The lowest energy per electron in the attractive Hubbard model on a chain with four-rings and six sites per cell

Spin-½ electrons move on an infinite one-dimensional lattice with sites A, B, C, D, E and F in each cell. Each cell's bonds, with the far end's cell offset in brackets, are of four types:
  α: A–B, C–D
  β: A–D
  γ: A–F, D–E, A–E(1), F–D(1)
  δ: B–C
Coordination numbers are 4 for A and D, and 2 for B, C, E and F.

  H = −Σ_bonds t T_ij + Σ_sites U d_i,

with T_ij = Σ_σ (c†_iσ c_jσ + h.c.), n_i = n_i↑ + n_i↓ and d_i = n_i↑ n_i↓. Here t = 1 and U = −4. What is the least x = x_c for which H + xN ≥ 0 at every electron number N? Then −x_c is the infimum of the energy per electron.

Bounds are rounded outwards (lower ones down, upper ones up), and Lanczos's values of Δ up. Percentages come from the printed bounds.

A lower bound on x_c. A pair of energy Δ shows that x_c ≥ −Δ/2. At wave number k the one-electron levels solve ε⁶ − 8ε⁴ + (4 cos k)ε³ + 8ε² = 0. Apply 2 c†_A↑ c†_A↓ + c†_B↑ c†_B↓ + c†_C↑ c†_C↓ + 2 c†_D↑ c†_D↓ + c†_E↑ c†_E↓ + c†_F↑ c†_F↓, summed over the cells R with phase exp(ikR) at k = 0, to the empty lattice. Lanczos's recursion from this state has the diagonal elements −4, 0, −44/1385, ≈−0.076745, ≈−0.073574 and squared couplings 37/3, 1385/111, ≈6.4676, ≈9.8615. Numbers marked ≈ are rounded from exact fractions, which the later steps use. Two vectors give Δ = −2 − √(4 + 37/3) ≤ −6.0414, and further ones −6.6139, −6.7192 and −6.7545.
A larger basis has every configuration, up to translation, that H reaches in a few steps from a pair within one site. With 142 of them, the lowest Δ is about −6.770 at k = 0, −6.756 at π/6, −6.717 at π/3, −6.652 at π/2, −6.566 at 2π/3, −6.467 at 5π/6 and −6.403 at π. At k = 0 the proved bounds are:
steps | configurations | x_c is at least
1 | 22 | 3.0309
2 | 46 | 3.3127
3 | 70 | 3.3662
4 | 90 | 3.3798
6 | 142 | 3.3848
9 | 214 | 3.3852
Going on to 286 configurations adds nothing at this precision.
One electron at k = 0 has energy at most −2.9032, so x_c ≥ 2.9032, which is no better.

An upper bound. Spread the terms of one cell of H + xN over equivalent places in a cluster operator h, or in several (I, II, …). The whole is then a positive sum of symmetric copies of these, so if the empty state is lowest in each, it is an exact ground state. The table has the least x for which this was proved, with each type of term's total shared equally and with the shares optimized. In equal sharing, each of several clusters counts once for every symmetric copy that it has per cell. The equivalent sites are A ~ D, B ~ C and E ~ F. Sites are named by position, so B1 is site B of cell 1.
row | sites | bonds | equal weights | optimized | excess over 3.3852 | seconds
(a) | B0 C0; A0 B0; A0 F0; A0 D0 | 1δ; 1α; 1γ; 1β | 5.124 | 4.008 | 18% | 0.1
(b) | A0 B0 C0; A0 D0 E0 | 1α 1δ; 1β 1γ | 4.474 | 3.794 | 12% | 0.1
(c) | A0 B0 C0 D0; A0 F0 D1 E1 | 2α 1β 1δ; 4γ | 3.858 | 3.710 | 9.6% | <0.1
(d) | A0 B0 C0 D0 E0 | 2α 1β 1γ 1δ | 4.230 | 3.697 | 9.2% | 0.1
(e) | A0 B0 C0 D0 F0 E1 | 2α 1β 2γ 1δ | 4.089 | 3.599 | 6.3% | 0.3
(f) | A0 B0 C0 D0 F0 D1 E1 | 2α 1β 4γ 1δ | 3.792 | 3.505 | 3.5% | 0.9

Row (a), with sites numbered from 1 as listed, has bonds δ 12 in I, α 12 in II, γ 12 in III and β 12 in IV. At x = 4.01, take
  h on I = −T_12 + 2.002(n_1 + n_2)/2.
  h on II = −2 T_12 + 0.374 d_1 − 8 d_2 + 0.666 n_1 + 6.018 n_2.
  h on III = −4 T_12 − 2.896 d_1 − 8 d_2 + 3.559 n_1 + 8.02 n_2.
  h on IV = −T_12 − 5.478(d_1 + d_2)/2 + 3.795(n_1 + n_2)/2.
With 1, 2, … electrons the lowest levels are all positive: about 0.001, 0.002, 2.00, 4.00 on I; 0.001, 0.003, 3.71, 5.74 on II; 1.21, 0.006, 7.91, 12.26 on III; 0.90, 0.002, 1.95, 2.11 on IV. So x_c ≤ 4.01. The table's 4.008 has a separate certificate, not shown, with less rounded coefficients.

Row (b) has bonds α 12, δ 23 in I and β 12, γ 23 in II. At x = 3.8, take
  h on I = −2 T_12 − T_23 + 0.368 d_1 − 6.685 d_2 − 1.315 d_3 + 0.724 n_1 + 6.353 n_2 + 1.247 n_3.
  h on II = −T_12 − 4 T_23 + 0.483 d_1 − 8.851 d_2 − 8 d_3 + 0.226 n_1 + 6.65 n_2 + 7.6 n_3.
The levels are all positive: about 0.003, 0.007, 0.77, 1.22, 6.38, 9.02 on I; 0.006, 0.01, 0.71, 1.57, 9.61, 12.58 on II. So x_c ≤ 3.8. The table's 3.794 has a separate certificate.

Row (c) has bonds α 12 34, β 14, δ 23 in I and γ 12 14 23 34 in II. At x = 3.71, take
  h on I = −2(T_12 + T_34)/2 − T_14 − T_23 − 4.347(d_1 + d_4)/2 − 8(d_2 + d_3)/2 + 4.012(n_1 + n_4)/2 + 7.42(n_2 + n_3)/2.
  h on II = −4(T_12 + T_14 + T_23 + T_34)/4 − 3.653(d_1 + d_3)/2 − 8(d_2 + d_4)/2 + 3.408(n_1 + n_3)/2 + 7.42(n_2 + n_4)/2.
The levels are all positive: about 0.54, 0.0005, 1.83, 2.45, 4.84, 5.52, 8.74, 10.52 on I; 0.47, 0.0007, 1.19, 1.31, 4.25, 5.07, 8.21, 10.00 on II. So x_c ≤ 3.71.

Row (e) has bonds α 12 34, β 14, γ 15 16, δ 23. At x = 3.6, take
  h = −2.156 T_12 + 0.156 T_34 − T_14 − 4(T_15 + T_16)/2 − T_23 − 8.051 d_1 + 0.051 d_4 − 8.129 d_2 + 0.129 d_3 − 8(d_5 + d_6)/2 + 6.728 n_1 + 0.472 n_4 + 6.998 n_2 + 0.202 n_3 + 7.2(n_5 + n_6)/2.
The levels are all positive: about 0.006, 0.003, 0.004, 0.09, 1.00, 1.72, 4.10, 4.69, 8.70, 10.03, 16.36, 19.20. So x_c ≤ 3.6. The table's 3.599 has a separate certificate.

Row (f) is best, and equal weights reach only 3.792. Result: 3.3852 ≤ x_c ≤ 3.505. So no larger complex can lie more than 0.1198 per electron below the best of the trial states. The upper bound comes from row (f), by a separate certificate that is not shown.